Delsarte–Yudin and Cohn–Woo three-point bounds for 44 particles on the sphere S³ with the Yukawa repulsion exp(−2r)/r

N = 44 classical particles lie on the unit sphere in ℝ⁴, and r is the chord between two. The energy E sums exp(−2r)/r over all 946 pairs, and E₀ is its minimum.

Bounds are rounded outwards (lower ones down, upper ones up). The percentages that pairs and triples leave or close come from the printed bounds.

Write exp(−2r)/r as f(t), with t = x·y = 1 − r²/2. The zonal polynomials of S³ are P₁ = t, P₂ = (4t² − 1)/3, P₃ = 2t³ − t, P₄ = (16t⁴ − 12t² + 1)/5, P₅ = (16t⁵ − 16t³ + 3t)/3, P₆ = (64t⁶ − 80t⁴ + 24t² − 1)/7, … By the addition theorem, each structure factor S_k = 1 + (1/22) Σ_pairs P_k(t) is a sum of squares. For h = Σ c_k P_k,
E = 968 c₀ − 22 h(1) + Σ_pairs (f − h) + 22 Σ_(k≥1) c_k S_k,
so E₀ ≥ 968 c₀ − 22 h(1) if h ≤ f and c₁, c₂, … ≥ 0.

Where should h touch f? The uniform moments are ⟨t^j⟩ = 0, 1/4, 0, 1/8, 0, 5/64, 0, 7/128, … If S₁ to S_m vanished, a particle's 43 partners would have Σ t^j = 44⟨t^j⟩ − 1 = −1, 10, −1, 9/2, −1, 39/16, −1, 45/32, … up to j = m. Rule m, the Gauss or Radau quadrature for these sums, puts w partners at each root t of a polynomial. As f's derivatives are nonnegative, its Hermite interpolant there is an h ≤ f. Each has c_k ≥ 0, and proves E₀ ≥ 22 Σ w f. The last column is the rule's own 1 + Σ w P_(m+1)(t), which no real configuration can make negative. All entries are calculated from the unrounded t and w.
m | polynomial | t (w) | f(t) | lower bound | S_(m+1)
1 | 43t + 1 | −0.023 (43) | 0.03999 | 37.8 | −13
2 | (t + 1)(14t − 3) | −1 (8.41), 3/14 (34.59) | 0.009158, 0.06502 | 51.1 | −14
3 | 13t² + t − 3 | −0.520 (20.82), 0.443 (22.18) | 0.01753, 0.1149 | 64.09 | −6.8
4 | (t + 1)(18t² − 4t − 3) | −1 (2.89), −0.312 (23.08), 0.534 (17.03) | 0.009158, 0.02418, 0.1503 | 69.17 | −6.5
5 | 30t³ + 6t² − 13t − 1 | −0.731 (9.78), −0.075 (20.52), 0.606 (12.7) | 0.01301, 0.03630, 0.1908 | 72.48 | −2.9
6 | (t + 1)(96t³ − 6t² − 36t + 1) | −1 (1.18), −0.596 (12.32), 0.028 (18.38), 0.631 (11.12) | 0.009158, 0.01571, 0.04409, 0.2087 | 73.384 | −1.1
7 | 56t⁴ + 40t³ − 27t² − 15t + 1 | −0.893 (2.94), −0.518 (12.09), 0.061 (17.22), 0.636 (10.75) | 0.01049, 0.01760, 0.04705, 0.2128 | 73.531 | 3.8
At m = 8, the rule has a root outside (−1, 1). Rule 7 has S₉ = 4.5, S₁₀ = −2.3, S₁₁ = −0.38, S₁₂ = 1.6, S₁₃ = 0.61. Imposing S_k ≥ 0 up to k = 24 gives 73.584.

For an explicit h of degree 5, round the nodes to −0.7, −0.7, −0.1, −0.1, 0.6, 0.6 (doubled where h is tangent). Calculated unrounded and shown to 5 decimals, f's divided differences are
order 0: 0.01357, 0.01357, 0.03471, 0.03471, 0.18688, 0.18688
order 1: 0.01871, 0.03523, 0.06258, 0.21739, 0.65148
order 2: 0.02753, 0.04559, 0.22115, 0.62013
order 3: 0.0301, 0.13505, 0.56998
order 4: 0.08073, 0.33456
order 5: 0.19525
h = 0.01357 + 0.01871(t + 0.7) + 0.02753(t + 0.7)² + 0.0301(t + 0.7)²(t + 0.1) + 0.08073(t + 0.7)²(t + 0.1)² + 0.19525(t + 0.7)²(t + 0.1)²(t − 0.6)
= 0.04146 + 0.07309t + 0.06613t² + 0.12412t³ + 0.27598t⁴ + 0.19525t⁵
= 0.09249 + 0.19617 P₁ + 0.20484 P₂ + 0.15969 P₃ + 0.08625 P₄ + 0.03661 P₅.
Here f − h = (t + 0.7)²(t + 0.1)²(t − 0.6)² f⁽⁶⁾(ξ)/720 ≥ 0, h(1) = 0.776 and E₀ ≥ 72.4.

Could real particles follow rule 7? Call its shells A, B, C, D. The polynomials ℓ_a = Σ ℓ_ak P_k that are 1 on shell a and 0 on the others are 0.0452 − 0.3245 P₁ + 0.2451 P₂ − 0.9127 P₃, 0.3335 − 0.3346 P₁ + 0.5878 P₂ + 1.9947 P₃, 0.3165 − 0.2043 P₁ − 1.8301 P₂ − 1.5744 P₃, 0.3048 + 0.8634 P₁ + 0.9972 P₂ + 0.4923 P₃. Sums of their products would be uniform averages, so a pair in shell c, at t, would carry 44 Σ ℓ_ak ℓ_bk P_k(t)/n_k − ℓ_a(1)δ_bc − ℓ_b(1)δ_ac triangles with the other sides a and b, where n_k = 1, 4, 9, 16 counts harmonics. The table uses the unrounded t and ℓ, and takes each triangle on one of its sides.
ab on c | Gram determinant | count
AA on A | −2.82 | −0.056
AB on A | −1.691 | 0.195
AC on A | −0.503 | −0.435
AD on A | 0.015 | 2.232
BB on A | −0.813 | −0.797
BC on A | −0.014 | 4.728
BD on A | 0.118 | 7.968
CC on A | 0.188 | 12.333
CD on A | −0.275 | 0.593
DD on A | −1.33 | −0.041
BB on B | −0.082 | 1.762
BC on B | 0.493 | 5.347
BD on B | 0.4 | 4.178
CC on B | 0.721 | 6.203
CD on B | 0.284 | 4.522
DD on B | −0.497 | 0.118
CC on C | 0.989 | 5.232
CD on C | 0.593 | 4.528
DD on C | 0.236 | 2.948
DD on D | 0.301 | 4.91
The count is negative for AA on A, AC on A, BB on A and DD on A. The count is positive, although a negative determinant forbids the triangle, for AB on A, BC on A, CD on A, BB on B and DD on B.

For three distinct particles x, y, z let u = x·y, v = x·z, p = y·z − uv and q = (1 − u²)(1 − v²). The zonal polynomials of the azimuths about x become Q₀ = 1, Q₁ = p, Q₂ = (3p² − q)/2, Q₃ = (5p³ − 3pq)/2, Q₄ = (35p⁴ − 30p²q + 3q²)/8, Q₅ = (63p⁵ − 70p³q + 15pq²)/8, … Averaged over triples, M_k[i, j] = 42⟨u^i v^j Q_k⟩ + ⟨u^(i+j) (1 − u²)^k⟩ is positive semidefinite, by the same addition theorem, and the Gram determinant requires q ≥ p². A semidefinite program adds this up to total degree D, and interval arithmetic verifies its bound.
D | moments | nearest shells t (w) with w > 0.06, uncertified | lower bound | seconds
14 | 146 | …, −0.48 (2.6), −0.15 (7.2), 0.12 (12.5), 0.63 (5.4), 0.65 (5.1) | 73.588 | 3.7
16 | 203 | …, −0.12 (7.3), 0.11 (11.1), 0.29 (0.9), 0.63 (8.7), 0.67 (1.7) | 73.618 | 11

The best of 1000 numerical descents has, numerically, 6 kinds of site (12 + 12 + 6 + 6 + 4 + 4), with t from −1 to 0.709. Its verified energy gives 73.618 ≤ E₀ ≤ 73.800. Random positions average 117.51, so the correlation energy (the amount that the upper bound saves) is 43.71. Pairs alone leave 0.49% of the correlation energy. Triples close 1.9% of that at D = 14 and 15.7% at D = 16, leaving 0.42%.

At D = 16 the gain over pairs (uncertified) falls to 23% without M₁, 49% without M₂, 66% without M₃ and 91% without M₅. It stays above 95% without any one of q ≥ p², M₀ and M₄. These tests don't cover the other constraints. S₁ to S₁₀ are 0, 0.00024, 0, 0.00030, 0, 0.00025, 0.018, 4.8, 1.7, 0.15 in the relaxed optimum (where 0 means under 10⁻⁴) and 0, 0.00050, 0, 0.0033, 0, 0.085, 0, 5.3, 0, 1.3 in the trial. On the trial, the certificate's slack comes from penalized triangles (62%), M₂ (13%), M₃ (10%), M₅ (6%), M₄ (6%) and smaller terms (3%). No pair's slack can exceed the gap, so interval bounds on it show that a ground state has every r ≥ 0.36.